Freezing one spin at a time: a lower bound for a 16-site piece of the square lattice in the attractive Hubbard model

The sites, with one orbital each, lie on a square grid:

     1   2   3   4
 5   6       7   8   9
    10  11      12  13
        14  15  16

The 18 nearest-neighbour bonds are 1–2–3–4, 5–6, 7–8–9, 10–11, 12–13, 14–15–16, 1–6, 3–7, 4–8, 6–10, 8–12, 9–13, 11–14 and 12–16. The Hamiltonian is H = −t Σ hᵢⱼ + Σ εᵢnᵢ + U Σ nᵢ↑nᵢ↓, where hᵢⱼ = Σσ (c†ᵢσ cⱼσ + h.c.) hops along a bond. Here t = 1 and U = −2, so energies are in units of t. The site energy εᵢ is −2 on site 16, and 0 elsewhere.

We bound E₀, the lowest energy of this finite lattice model with eight electrons, from below using only 16×16 matrices.

Bounds are rounded outwards (lower ones down, upper ones up), unless marked “about”. Gaps and percentages come from the printed numbers.

The one-electron levels are −2.950, −2.351, −2.014, −1.534, −1.382, −0.763, −0.379, 0 (twice), 0.181, 0.552, 0.924, 1.424, 1.744, 2.015 and 2.532, so eight free electrons close a shell below a gap of 0.152. Minimizing the one-body part and the interaction separately gives about −25.70. From above, the best determinant found gives −20.783 and a matrix-product state of bond dimension 200 gives E₀ ≤ −21.248, a correlation energy of 0.465.

Every multiplet has a state with four electrons of each spin. Write H = H↑ + H↓, where H↑ has the up spins' one-body terms and half of the interaction. The down electrons don't move in H↑ (a Falicov–Kimball model), so its minimum is found by freezing them on four sites, lowering those by 1, and filling the lowest four levels. H↓ has the same minimum. There are 1,820 patterns, in 1,456 symmetry classes, and all were bounded in interval arithmetic in 0.1 s. These are the lowest eight and the highest two. A bond is cut if just one of its ends holds a frozen electron.

frozen on | equivalent patterns | bonds cut | moving electrons there | energy ≥
{3, 6, 8, 16} | 1 | 12 | 2.49 | −10.9962
{3, 6, 9, 16} | 1 | 10 | 2.40 | −10.9145
{3, 6, 13, 16} | 1 | 10 | 2.38 | −10.8948
{2, 6, 8, 16} | 1 | 11 | 2.43 | −10.8939
{3, 8, 10, 16} | 1 | 11 | 2.38 | −10.8938
{3, 6, 12, 16} | 1 | 9 | 2.35 | −10.8841
{6, 8, 11, 16} | 1 | 11 | 2.47 | −10.8685
{6, 8, 14, 16} | 1 | 11 | 2.51 | −10.8660
{4, 5, 7, 10} | 1 | 7 | 1.06 | −9.7192
{1, 4, 5, 7} | 1 | 7 | 1.13 | −9.7019

With {3, 6, 8, 16} frozen, the filled levels are −3.670, −2.919, −2.445 and −1.962, and the next is −1.481. No pattern cuts more than its 12 bonds. Before rounding, the filled levels add up to the table's first energy, so E₀ ≥ 2×(−10.9962) = −21.9924. That closes 83% of the distance from −25.70 to the upper bound and leaves 160% of the correlation energy.

Nothing yet makes the frozen and the moving electrons share one density, as the two spins do at Sᶻ = 0 in any multiplet. Adding Σ wᵢ(nᵢ↑ − nᵢ↓) to H↑ and subtracting it from H↓ leaves H unchanged, and keeps the halves mirror images. A moving electron now pays wᵢ and a frozen one −wᵢ. The table gives mean densities per spin and site for the pattern above, each rounded on its own, and tuned values of w, with w₁ = 0.

equivalent sites | frozen | moving | trial state | w
1 | 0 | 0.14 | 0.17 | 0
2 | 0 | 0.18 | 0.22 | −0.02
3 | 1 | 0.57 | 0.44 | −0.1
4, 7 | 0 | 0.14 | 0.16 | 0.12
5 | 0 | 0.10 | 0.08 | 0.17
6 | 1 | 0.56 | 0.42 | −0.17
8 | 1 | 0.50 | 0.37 | −0.11
9 | 0 | 0.18 | 0.23 | 0.01
10 | 0 | 0.16 | 0.24 | −0.03
11 | 0 | 0.04 | 0.11 | −0.01
12 | 0 | 0.19 | 0.21 | 0.05
13 | 0 | 0.12 | 0.20 | 0.02
14 | 0 | 0.02 | 0.04 | 0.03
15 | 0 | 0.09 | 0.07 | 0.13
16 | 1 | 0.85 | 0.88 | −0.54

lowest patterns now | bonds cut | filled levels' sum ≥ | Σw over the pattern | energy ≥
{2, 8, 10, 16} | 10 | −11.4030 | −0.7 | −10.7030
{3, 6, 12, 16} | 9 | −11.4619 | −0.76 | −10.7019
{3, 6, 9, 16} | 10 | −11.5018 | −0.8 | −10.7018
{3, 8, 10, 16} | 11 | −11.4798 | −0.78 | −10.6998
{1, 8, 11, 16} | 10 | −11.3590 | −0.66 | −10.6990
{3, 6, 8, 16} | 12 | −11.6189 | −0.92 | −10.6989

So E₀ ≥ 2×(−10.7030) = −21.4060, and the gap shrinks by 79%, to 34% of the correlation energy. For other U and electron numbers N the same steps give:

U | N | a lowest pattern at w = 0 | bonds cut | E₀ ≥ | with tuned w | E₀ ≤ (determinant)
−4 | 8 | {3, 6, 8, 16} | 12 | −27.551 | −26.653 | −25.335
0.5 | 8 | {5, 11, 14, 15} | 3 | −17.487 | −17.092 | −17.020
2 | 8 | {5, 11, 14, 15} | 3 | −17.089 | −15.960 | −15.245
4 | 8 | {5, 11, 14, 15} | 3 | −16.807 | −15.268 | −13.484
8 | 8 | {5, 10, 11, 14} | 3 | −16.549 | −14.898 | −11.955
16 | 8 | {5, 10, 11, 14} | 3 | −16.425 | −14.736 | −11.423
−2 | 2 | {16} | 2 | −7.286 | −7.053 | −7.021
−2 | 4 | {8, 16} | 6 | −12.900 | −12.480 | −12.318
−2 | 6 | {6, 8, 16} | 9 | −17.782 | −17.174 | −16.818
−2 | 10 | {3, 6, 8, 14, 16} | 14 | −25.943 | −25.287 | −24.518
−2 | 12 | {2, 6, 8, 13, 14, 16} | 15 | −28.982 | −28.414 | −27.373
−2 | 14 | {1, 3, 8, 10, 13, 14, 16} | 17 | −31.430 | −31.025 | −29.689